Ground-state phase diagram of the 3-state Potts model on the 1/5-depleted square lattice

The infinite 1/5-depleted square lattice consists of the integer points (x, y) with x + 2y not divisible by 5, with metric R² = x² + y². Each site has one of 3 colours s, and H = Σ J δ(sᵢ, sⱼ), counting each pair once, with couplings labelled by symmetry class.

class | R² | example | pairs per site
1 | 1 | (1,0) to (2,0) | 1
1′ | 1 | (0,1) to (1,1) | 1/2
3′ | 4 | (−1,0) to (1,0), no site at its midpoint | 1/2

Bound the ground-state energy per site, E₀, for all real J₁, J₁′ and J₃′.

With spatial averages P = ⟨δ(sᵢ, sⱼ)⟩, the energy per site is E = J₁P₁ + (1/2)J₁′P₁′ + (1/2)J₃′P₃′. An inequality that holds in every state of a small cluster can be averaged over all the cluster's symmetry images. That makes it a linear constraint on these moments in any configuration, periodic or not. Below, a, b, c, … are the values on a cluster's sites, in order, and brackets give the classes of their pairs.

On the right triangle a (1,0), b (0,1), c (1,1) [ac in class 1; bc in 1′; ab in a further class 2, with R² = 2], weights −1, 1, 1 give ⟨Σ N²⟩ = 3 − 2P₁ + 2P₁′ − 2P₂ ≥ 1, or 1 − P₁ + P₁′ − P₂ ≥ 0. Here N is the total weight of the sites of one colour, and 3 integers with a given sum have the least Σ N² when as equal as possible. On the square a (0,−1), b (−1,0), c (1,0), d (0,1) [ab, ac, bd, cd in 2; ad, bc in 3′], unit weights give ⟨Σ N²⟩ = 4 + 4P₃′ + 8P₂ ≥ 4+1+1, or −1 + 2P₃′ + 4P₂ ≥ 0. Adding these two with weights 4 and 1 cancels P₂ and leaves L₁ = 3 − 4P₁ + 4P₁′ + 2P₃′ ≥ 0.
On (1,0), (0,1), (1,1) [ac in 1; bc in 1′; ab in 2], weights 1, −1, 1 give ⟨Σ N²⟩ = 3 + 2P₁ − 2P₁′ − 2P₂ ≥ 1, or 1 + P₁ − P₁′ − P₂ ≥ 0. On the square a (0,−1), b (−1,0), c (1,0), d (0,1) [ab, ac, bd, cd in 2; ad, bc in 3′], unit weights give ⟨Σ N²⟩ = 4 + 4P₃′ + 8P₂ ≥ 4+1+1, or −1 + 2P₃′ + 4P₂ ≥ 0. Adding these two with weights 4 and 1 cancels P₂ and leaves L₂ = 3 + 4P₁ − 4P₁′ + 2P₃′ ≥ 0.
On a (1,0), b (1,1), c (0,1), d (−1,1), e (−1,0) [ab, cd in 1; bc, de in 1′; ea in 3′], one of a = b, b = c, c = d, d = e, e ≠ a must fail. Their failure rates obey 2(1 − P₁) + 2(1 − P₁′) + (P₃′) ≥ 1, or L₃ = 3 − 2P₁ − 2P₁′ + P₃′ ≥ 0.

These, with the obvious P₁ ≥ 0, 1 − P₁ ≥ 0, P₁′ ≥ 0, 1 − P₁′ ≥ 0, P₃′ ≥ 0 and 1 − P₃′ ≥ 0, enclose a polytope with 13 vertices. As E is linear, its least value at a vertex bounds E₀ from below.

vertex | k with Lₖ = 0 | P₁ | P₁′ | P₃′ | E
I | 3 | 1 | 1 | 1 | (2J₁ + J₁′ + J₃′)/2
II | – | 0 | 1 | 1 | (J₁′ + J₃′)/2
III | 3 | 1 | 1/2 | 0 | (4J₁ + J₁′)/4
IV | – | 1 | 0 | 1 | (2J₁ + J₃′)/2
V | 3 | 1/2 | 1 | 0 | (J₁ + J₁′)/2
VI | 2 | 1/4 | 1 | 0 | (J₁ + 2J₁′)/4
VII | 2 | 0 | 1 | 1/2 | (2J₁′ + J₃′)/4
VIII | – | 0 | 0 | 1 | J₃′/2
IX | – | 0 | 0 | 0 | 0
X | 1 | 1 | 0 | 1/2 | (4J₁ + J₃′)/4
XI | 1 | 1 | 1/4 | 0 | (8J₁ + J₁′)/8
XII | 1 | 3/4 | 0 | 0 | 3J₁/4
XIII | 2 | 0 | 3/4 | 0 | 3J₁′/8

Periodic structures realize these:
I: colour 1 everywhere.
II: colour 1 where 2x − y ≡ 2, 3 mod 5; otherwise colour 2 (4-site cell).
III: colour 1 where 2x − y ≡ 1, 2, 3, 4 mod 10; otherwise colour 2 (8-site cell).
IV: colour 1 where 3x + y ≡ 1, 2, 8, 9 mod 10; otherwise colour 2 (8-site cell).
V: colour 1 where 3x + y ≡ 1, 4, 7, 8 mod 10; otherwise colour 2 (8-site cell).
VI: colour 1 where 3x + y ≡ 1, 4 mod 10; colour 2 for 2, 3; otherwise colour 3 (8-site cell).
VII: colour 1 where 3x + y ≡ 2, 3 mod 10; colour 2 for 7, 8; otherwise colour 3 (8-site cell).
VIII: colour 1 where 3x + y ≡ 1, 9 mod 10; colour 2 for 3, 7; otherwise colour 3 (8-site cell).
IX: colour 1 where 2x − y ≡ 3, 8 mod 10; colour 2 for 1, 4, 7; otherwise colour 3 (8-site cell).
X: colour 1 where 3x + y ≡ 1, 2, 13, 14 mod 15; colour 2 for 3, 4, 6, 7; otherwise colour 3 (12-site cell).
XI: colour 1 at (3,0), (−1,1), (0,1), (0,2); colour 2 at (1,0), (2,0), (1,1), (2,1); otherwise colour 3, with periods (4,−2), (2,4) (16-site cell).
XII: colour 1 at (3,0), (−1,1), (0,1), (0,2), (1,3); colour 2 at (1,0), (2,0), (1,1), (2,1), (3,2); otherwise colour 3, with periods (4,−2), (2,4) (16-site cell).
XIII: colour 1 at (1,−1), (1,0), (0,2), (0,3); colour 2 at (−1,0), (2,0), (3,0), (0,1), (1,1), (2,2); otherwise colour 3, with periods (4,−2), (2,4) (16-site cell).

As all 13 are realized, the bound is always exact. A realized vertex is a ground state wherever no adjacent vertex (in brackets) is lower, for example:
VII: J₃′ ≥ 0 (II), J₁ ≥ J₃′ (VI), J₁′ + 2J₃′ ≤ 0 (XIII).
VIII: J₁′ ≥ 0 (II), J₁ ≥ 0 (IV), J₃′ ≤ 0 (IX).
IX: J₃′ ≥ 0 (VIII), J₁ ≥ 0 (XII), J₁′ ≥ 0 (XIII).
X: J₃′ ≥ 0 (IV), J₁′ ≥ 2J₃′ (XI), J₁ + J₃′ ≤ 0 (XII).
XI: J₁′ ≥ 0 (III), 2J₃′ ≥ J₁′ (X), 2J₁ + J₁′ ≤ 0 (XII).
XII: J₁ ≤ 0 (IX), J₁ + J₃′ ≥ 0 (X), 2J₁ + J₁′ ≥ 0 (XI).
XIII: 2J₁ + J₁′ ≥ 0 (VI), J₁′ + 2J₃′ ≥ 0 (VII), J₁′ ≤ 0 (IX).

The last table starts from the box in which each moment has its own range, and admits the Lₖ by cluster size. It counts the region's vertices and those that a structure realizes. The searches whose results were kept took 0.06 s, with candidate clusters and inequalities already listed.

inequalities | vertices | realized | relative volume
none | 8 | 5 | 1.05
up to 4 sites | 12 | 11 | 1.04
up to 5 sites | 13 | 13 | 1.00